Closing an energy window from both sides: 7 electrons in 7 orbitals of the radical cation of metaboric acid

BHO₂⁺, the radical cation of metaboric acid (SMILES OB=O, with its heavy atoms numbered from the left). It lies along z. Bond lengths in Å: O1–B 1.23. We keep 7 electrons in 7 localized ROHF/6-31G orbitals of the doublet, and freeze the other 14. Filled in the mean field: 1 = sp(O3), 2 = πy(O1–B), 3 = px(O3). Half filled: 4 = py(O3). Empty: 5 = px(B), 6 = πy*(O1–B), 7 = outer sp(O3). Outer orbitals lie beyond the valence shells.

H = Σ h_pq E_pq + ½ Σ (pq|rs)(E_pq E_rs − δ_qr E_ps), where E_pq = a_p†a_q + b_p†b_q, and a and b annihilate up and down electrons. Our bounds are for this finite model, defined by these rounded integrals, with h_pq = h_qp, (pq|rs) = (qp|rs) = (rs|pq) and all others zero. Repulsion integrals under 3 were replaced by their mean field. All energies are in millihartree.
h11 = −4402, h22 = −2716, h33 = −4050, h44 = −4101, h55 = −2664, h66 = −2581, h77 = −2411, h17 = 695, h24 = −183, h26 = 24, h35 = 460, h46 = −391
(11|11) = 902, (11|22) = 208, (11|33) = 694, (11|44) = 714, (11|55) = 370, (11|66) = 349, (11|77) = 713, (22|22) = 676, (22|33) = 240, (22|44) = 247, (22|55) = 391, (22|66) = 427, (22|77) = 204, (33|33) = 719, (33|44) = 666, (33|55) = 416, (33|66) = 378, (33|77) = 573, (44|44) = 753, (44|55) = 393, (44|66) = 393, (44|77) = 587, (55|55) = 470, (55|66) = 431, (55|77) = 333, (66|66) = 472, (66|77) = 318, (77|77) = 618
(13|13) = 85, (14|14) = 90, (15|15) = 24, (16|16) = 19, (17|17) = 156, (24|24) = 19, (25|25) = 8, (26|26) = 86, (34|34) = 35, (35|35) = 82, (36|36) = 6, (37|37) = 23, (45|45) = 7, (46|46) = 64, (47|47) = 24, (56|56) = 20, (57|57) = 7, (67|67) = 6
(11|17) = −231, (11|24) = 51, (11|26) = −24, (11|35) = −163, (11|46) = 150, (22|17) = −7, (22|24) = −64, (22|26) = 124, (22|35) = 45, (22|46) = −60, (33|17) = −153, (33|24) = 49, (33|26) = −33, (33|35) = −139, (33|46) = 111, (44|17) = −164, (44|24) = 55, (44|26) = −27, (44|35) = −128, (44|46) = 138, (55|17) = −43, (55|24) = 8, (55|26) = −17, (55|35) = 21, (55|46) = −8, (66|17) = −35, (66|24) = 7, (66|26) = −22, (66|35) = 20, (66|46) = −22, (77|17) = −151, (77|24) = 40, (77|26) = −22, (77|35) = −118, (77|46) = 108
(12|14) = 6, (13|15) = −40, (13|37) = −13, (13|57) = 12, (14|16) = 36, (14|47) = −15, (14|67) = −11, (15|37) = 8, (15|57) = −3, (16|47) = −8, (17|24) = −13, (17|26) = −3, (17|35) = 66, (17|46) = −60, (23|34) = 4, (23|56) = −3, (24|26) = −34, (24|35) = −13, (24|46) = 17, (25|36) = −3, (25|56) = −5, (26|35) = −5, (26|46) = −3, (34|36) = 9, (34|45) = −12, (34|56) = −9, (35|46) = −59, (36|45) = −6, (36|56) = 5, (37|57) = −9, (47|67) = 8

We want a narrow window on the energy E of the lowest doublet. Is the lower bound or the trial state more at fault? The variational 2-RDM (two-electron reduced density matrix) lower bound, or bootstrap, is a semidefinite program. Its unknowns are the one- and two-body moments (expectation values), and it minimizes ⟨H⟩ under conditions that the true state meets. The moments that it finds, the minimizer, need not be those of any state. They can be taken real, and averaged over spin rotations and the changes of orbitals' signs that leave H unchanged. For an open shell, averaging over rotations makes the program smaller but the bound weaker. We start with the sum rules ⟨N⟩ = 7, ⟨E_pq N⟩ = 7⟨E_pq⟩ and ⟨S²⟩ = ¾, and with ⟨O†O⟩ ≥ 0 for every O that removes two electrons (the P condition), adds two (Q) or moves one (G). At each step we try further conditions, going on to larger ones, up to a limit, if none gains much. We shortlist them by their results, and from that list keep the cheapest that gains at least half as much as the best. We then try some larger trial states, and take the smallest that would gain more than that condition did. As if full CI were out of reach, we allow at most 666 coefficients.

For orbital 1, say, α1 = a1†a1, β1 = b1†b1, α1′ = 1 − α1, n1 = E11, m1 = 2 − n1, q1 = n1 − 1, S1 is its spin, and s1 and d1 project on single and double occupation. A configuration lists the number of electrons in each orbital. The upper bound comes from a cheap configuration-interaction (CI) trial state, here CI in the configurations 2221000, 0221002, 1211101, 2021020 and 2201200, at −16654.995. Its main configurations, with their weights rounded down, are 2221000 98.9%, 2021020 0.37%, 2201200 0.27%, 0221002 0.22%, 1211101 0.22%. We start from the minimizer's likeliest configuration, and add others, now and later, in order of their gains in perturbation theory. Numbers are computed in floating point unless they are called proved. Proved bounds are rounded outwards. Unproved energies and gains can be off by 1 in their last digit, as we round them so that they add up. Working uses the printed numbers, an expectation value given without working uses the unrounded moments, and a 0 may be a small number rounded.

Step 1. P, Q and G give −16685.926, which leaves a gap of 30.931. We show a few of the moments, rounded, in units of 10⁻⁴. We mostly pick ones that differ a lot from the trial state's, or that a test below depends on.
moment | meaning | trial state | minimizer
d6 | πy*(O1–B) doubly occupied | 37 | 133
m3 | holes in px(O3) | 78 | 1719
q4 | excess electrons in py(O3) | 0 | 1603
s4 | py(O3) singly occupied | 10000 | 8373
S4·S6 | spin correlation of py(O3) and πy*(O1–B) | 0 | −190
E64 | an electron from py(O3) to πy*(O1–B) | 0 | −727
E53E64 | electrons from px(O3) to px(B) and from py(O3) to πy*(O1–B) | 0 | 1726
Against the trial state, the minimizer changes the terms of H that move no electrons by +47.17. Among the others, it saves most on moving two electrons from px(O3) and py(O3) to px(B) and πy*(O1–B) (−19.70), then an electron from py(O3) to πy*(O1–B) (−12.35), then an electron from px(O3) to px(B) (−8.81).

Erdahl's T1 condition is ⟨O†O + OO†⟩ ≥ 0 for any sum O of products of three annihilators. The three-body terms cancel. T2 is like T1, but for products of a creator followed by two annihilators. The negative eigenvalues of the whole T1 matrix, over spin orbitals, add up to −3203 in those units, with most weight on products of the orbitals 246 (13%), 256 (7%), 235 (6%) and 236 (6%). Those of T2 add up to −9675, led by 6†46 (5%), 6†26 (4%), 6†36 (3%) and 6†25 (3%).

To find the numbered tests, we scan thousands of simple inequalities at the minimizer, and pick a few that it breaks, favouring short ones with a large estimated gain.

(1) Let T = S1 + S4 + S6, the spin of sp(O3), py(O3) and πy*(O1–B), and X = s4 − s1 − s6. If just 4 is singly occupied, X = 1 and a spin is left over, so T² ≥ ¾. Otherwise X ≤ 0. So T² ≥ ¾X.
⟨T² − ¾X⟩ = ⟨(3/2) s1 + (3/2) s6 + 2 S1·S4 + 2 S1·S6 + 2 S4·S6⟩ = (3/2)(28) + (3/2)(81) + 2(−2) + 2(−5) + 2(−190) = −230.5, which is impossible. The trial state gives 35.

(2) X = α4 + α6 − β6 takes integer values, so X(X − 1) ≥ 0.
⟨½X(X − 1)⟩ = ⟨β6 + α4α6 − α4β6 − α6β6⟩ = 173 + 0 − 127 − 133 = −87, which is impossible. The trial state gives 0.

Three sets in braces give the orbitals for each of O's three factors. Doublet or quartet limits O to that spin. We can ask that a few orbitals have a positive reduced density matrix, with only the electron numbers and spins that the other orbitals can complete. Its higher moments are new unknowns, shared with any other condition on those orbitals.
A condition's cost is its number of Lagrange multipliers: one for an equation or inequality, and r(r + 1)/2 for each spin block with r rows, which makes 3724 for P, Q and G. Its least eigenvalue is that of its matrix at the current minimizer, in the moments' units, with a row for each distinct product of operators. Its gain is the rise in the bound when we add it and solve again. A density matrix has a row for each allowed state. Higher moments are chosen to make the least eigenvalue as large as possible, even where kept conditions share them.
To search for good orbitals for a type of condition, we estimate the gains of many choices, solve with up to three of the most promising, and list the best. Other candidates may just take the orbitals of a numbered test. In all we solve with 14 conditions, and list 8.
condition | cost | least eigenvalue | gain
(1) alone | 1 | – | 0.530
density matrix of {4,6} | 15 | −22 | 1.335
(2) for every choice of orbitals | 42 | – | 0.948
density matrix of {2,4,6} | 105 | −7.4 | 3.558
(1) for every choice of orbitals | 105 | – | 0.586
T2 on {3,5,6}†{6}{2,4,6} | 141 | −86 | 1.945
doublet T1 on {2,4}{2,6}{3,4,5} | 190 | −105 | 4.023
density matrices of {2,4,6} and {4,5,6} | 210 | −7.6 | 3.733
We keep the density matrix of {2,4,6}, and the gap falls to 27.373.

We can also lower the upper bound. The trial state has 9 coefficients, one for each spin-adapted configuration, and we try some with more.
trial state | coefficients | fall in energy
the same CI with 2210110, 1220011, 2022010 and 0222010 added | 15 | 7.821
CISD (up to two electrons moved from 2221000) | 169 | 13.209
multireference CISD (up to two electrons moved from 2221000 or 2021020) | 274 | 13.693
multireference CISD (up to two electrons moved from 2221000, 2021020 or 2201200) | 374 | 14.483
We move to the same CI with 2210110, 1220011, 2022010 and 0222010 added, at −16662.816, and the gap falls to 19.552.

Step 2.
moment | meaning | trial state | minimizer
m3 | holes in px(O3) | 90 | 803
q4 | excess electrons in py(O3) | −7 | 671
n5n7 | electrons in px(B) times electrons in outer sp(O3) | 20 | 137
S3·S7 | spin correlation of px(O3) and outer sp(O3) | 2 | 17
E53E64 | electrons from px(O3) to px(B) and from py(O3) to πy*(O1–B) | 612 | 1430

The negative eigenvalues of T1 add up to −2119, led by 256 (10%), 137 (8%), 225 (6%) and 147 (6%). Those of T2 add up to −7287, led by 3†25 (5%), 6†27 (4%), 6†25 (3%) and 3†26 (3%).

(3) X = α1′ + β5 − α7 takes integer values, so X(X − 1) ≥ 0.
⟨½X(X − 1)⟩ = ⟨α7 + α1′β5 − α1′α7 − β5α7⟩ = 52 + 15 − 52 − 40 = −25, which is impossible. The trial state gives 0.1.

(4) The spin of px(O3) can couple to outer sp(O3) only while that holds one electron, and S3·S7 is −¾ in a singlet and ¼ in a triplet. So S3·S7 ≤ ¼ s7.
⟨¼ s7 − S3·S7⟩ = ¼(33) − 17 = −8.75, which is impossible. The trial state gives 4.7. Mixing in 8.75/13.45 ≈ 65% of the trial state would repair it, so alone it can close at most that much of the gap.

We solve with 13 conditions, and list 8.
condition | cost | least eigenvalue | gain
(4) alone | 1 | – | 0.030
density matrix of {3,7} | 15 | −4.4 | 0.030
density matrix of {1,5,7} | 105 | −2.3 | 0.625
(3) for every choice of orbitals | 105 | – | 0.365
doublet T1 on {2,4}{2,6}{3,4,5} | 190 | −59 | 1.827
density matrices of {1,4,7}, {1,5,7} and {3,5,7} | 315 | −2.6 | 1.398
T1 on {2,6}{2,4,6}{3,5,7} | 345 | −85 | 2.329
T2 on {1,5,7}†{1,3}{5,7} | 378 | −30 | 0.926
We keep doublet T1 on {2,4}{2,6}{3,4,5}, and the gap falls to 17.725.

trial state | coefficients | fall in energy
the same CI with 2211100, 2121010, 2112100, 2200210, 1221001, 2220010, 0221020 and 1210111 added | 31 | 3.512
CI with a fixed number of electrons in each group of orbitals (2 in {1,7}, 2 in {2,6}, 3 in {3,4}, 0 in {5}) | 34 | −16.400
CI with at most one singly occupied orbital | 140 | −9.458
multireference CISD (up to two electrons moved from 2221000, 2021020 or 2201200) | 374 | 6.662
We move to the same CI with 2211100, 2121010, 2112100, 2200210, 1221001, 2220010, 0221020 and 1210111 added, at −16666.328, and the gap falls to 14.213.

Step 3.
moment | meaning | trial state | minimizer
d7 | outer sp(O3) doubly occupied | 21 | 34
q4 | excess electrons in py(O3) | −17 | 575
s4 | py(O3) singly occupied | 9933 | 9397
n5n7 | electrons in px(B) times electrons in outer sp(O3) | 22 | 129
E53E64 | electrons from px(O3) to px(B) and from py(O3) to πy*(O1–B) | 720 | 1306
Against the trial state, the minimizer changes the terms of H that move no electrons by +21.21. Among the others, it saves most on moving two electrons from px(O3) and py(O3) to px(B) and πy*(O1–B) (−6.76), then an electron from px(O3) to px(B) (−4.69), then an electron from πy(O1–B) to πy*(O1–B) (−3.69).

The negative eigenvalues of T1 add up to −1420, led by 137 (11%), 347 (7%), 227 (6%) and 247 (6%). Those of T2 add up to −5047, led by 6†27 (6%), 6†37 (4%), 7†56 (4%) and 5†17 (4%).

(5) This tests the amplitude for moving a pair from px(B) to outer sp(O3) with the T2 operators u = a5†a1a7 and v = b7†a1b5, writing (u,v) for ⟨u†v + vu†⟩.
(u,u) = ⟨α1α5′α7 + α1′α5α7′⟩ = ⟨α7 + α1′α5 − α1′α7 − α5α7⟩ = 52 + 11 − 52 − 27 = −16, which is already impossible
(v,v) = ⟨α1β5β7′ + α1′β5′β7⟩ = ⟨β5 − α1′β5 + α1′β7 − β5β7⟩ = 144 − 15 + 36 − 27 = 138
(u,v) = ⟨a7†b7†b5a5⟩ = 23
For O = 5u − v, (O,O) = 25(−16) + 138 − 10(23) = −492, which is impossible. The trial state gives 108.

(6) W = S1·S7 − S3·S7 vanishes unless outer sp(O3) has an unpaired electron. If only orbital 1 has one too, W ≥ −¾, and if only 3 has, W ≥ −¼. If both have, W is 0 in the quartet and ±½√3 in the doublets. So, rounding down, W ≥ −⅞ s7.
⟨⅞ s7 + S1·S7 − S3·S7⟩ = ⅞(35) + (−23) − 17 ≈ −9.4, which is impossible. The trial state gives 4.

Braces limit O to some orbitals.
We solve with 14 conditions, and list 9.
condition | cost | least eigenvalue | gain
density matrix of {1,3,7} | 105 | −1.8 | 0.470
(6) for every choice of orbitals | 210 | – | 0.056
(5) for every choice of orbitals | 210 | – | 0.292
T1 on {2,6}{2,4,6}{3,5,7} | 345 | −51 | 0.502
density matrices of {1,4,7}, {1,5,7}, {2,6,7} and {3,5,7} | 420 | −3.7 | 1.451
T2 on {1,5,7} | 423 | −27 | 0.428
T1 on {1,3,7}{1,3,7}{1,2,3,4,5} | 685 | −31 | 1.395
doublet T1 on {1,3,6}{4,5,7}{1,3,4,6} | 903 | −30 | 1.693
density matrix of {1,4,6,7} | 943 | −0.92 | 1.883
We keep the density matrices of {1,4,7}, {1,5,7}, {2,6,7} and {3,5,7}, and the gap falls to 12.762.

trial state | coefficients | fall in energy
the same CI with 2122000 and 0221200 added | 33 | 1.724
the same CI with 2122000, 0221200, 1201201 and 2201002 added | 36 | 2.015
multireference CISD (up to two electrons moved from 2221000, 2021020 or 2201200) | 374 | 3.150
CISDT (up to three electrons moved from 2221000) | 465 | 3.292
We move to the same CI with 2122000 and 0221200 added, at −16668.052, and the gap falls to 11.038.

Step 4.
moment | meaning | trial state | minimizer
m3 | holes in px(O3) | 153 | 484
q4 | excess electrons in py(O3) | 52 | 412
S1·S2 | spin correlation of sp(O3) and πy(O1–B) | 0 | 15
S2·S7 | spin correlation of πy(O1–B) and outer sp(O3) | 0 | 9
E53E64 | electrons from px(O3) to px(B) and from py(O3) to πy*(O1–B) | 712 | 1276

The negative eigenvalues of T1 add up to −859, led by 235 (10%), 225 (9%), 345 (7%) and 246 (6%). Those of T2 add up to −3054, led by 6†35 (5%), 5†35 (5%), 3†26 (4%) and 5†46 (3%).

(7) While πy(O1–B) holds one electron, the other orbitals have spin 0 or 1, to make ½ in all. Then S2·S = ½(S² + S2² − (S − S2)²) is ¾ or −¼. So S2·S ≤ ¾ s2.
⟨S2·S⟩ = ⟨¾ s2 + S1·S2 + S2·S3 + S2·S4 + S2·S5 + S2·S6 + S2·S7⟩ = ¾(235) + 15 + 9 + (−1) + (−5) + (−1) + 9 ≈ 202
⟨¾ s2 − S2·S⟩ = ¾(235) − 202 = −25.75, which is impossible. The trial state gives 0.2.

We solve with 9 conditions, and list 6.
condition | cost | least eigenvalue | gain
(7) alone | 1 | – | 0.088
(7) for every choice of orbitals | 7 | – | 0.088
density matrices of {1,2,7}, {1,6,7}, {3,4,5} and {3,5,6} | 420 | −1.3 | 0.441
density matrix of {1,4,6,7} | 943 | −0.54 | 1.159
T1 on {5,7}{1,3,6}{1,2,3,4} | 991 | −19 | 0.827
doublet T1 on {5,7}{1,2,3,4}{1,2,3,6} | 1081 | −18 | 0.818
We keep the density matrix of {1,4,6,7}, and the gap falls to 9.879.

trial state | coefficients | fall in energy
the same CI with 1122001, 1201201, 2012110 and 2201002 added | 40 | 0.657
CISD (up to two electrons moved from 2221000) | 169 | 0.152
CISDT (up to three electrons moved from 2221000) | 465 | 1.568
CI with at most three singly occupied orbitals | 560 | −3.513
We move to CISDT (up to three electrons moved from 2221000), at −16669.620, and the gap falls to 8.311.

We stop here, at our limit of four steps.

T2′ extends T2 by letting each of its two squares add its own single annihilators, on any of the same orbitals, to O.
These four additions cost 1658. Leaving out each addition in turn would lose 0.737, 1.709, 0.727 and 1.159. For comparison, with the last trial state, P, Q and G would leave 7.289 with all of T1 at a cost of 6958, or 1.483 with all of T2′ at a cost of 74781.

For the member of the multiplet with Sz = S, which S₊ annihilates, instead of the average over rotations, P, Q and G alone would cost 10675 and leave an energy gap of 7.722.

For the conditions that we kept, the Lagrange multipliers write H as a constant plus terms with nonnegative expectation values (a sum-of-squares certificate, too long to print). Rounding them and the trial state, checking in exact arithmetic and rounding the result outwards proves −16677.931 ≤ E ≤ −16669.619.
Evaluating the certificate in the trial state shows where the remaining gap is, rounded so as to add up: 0.362 in P, 1.003 in Q, 3.777 in G, 0.447 in the density matrix of {2,4,6}, 1.385 in doublet T1 on {2,4}{2,6}{3,4,5}, 0.184 in the density matrices of {1,4,7}, {1,5,7}, {2,6,7} and {3,5,7} and 1.153 in the density matrix of {1,4,6,7}. Full CI, which is affordable here, gives −16670.058, so 0.438 of the gap is the trial state's own error.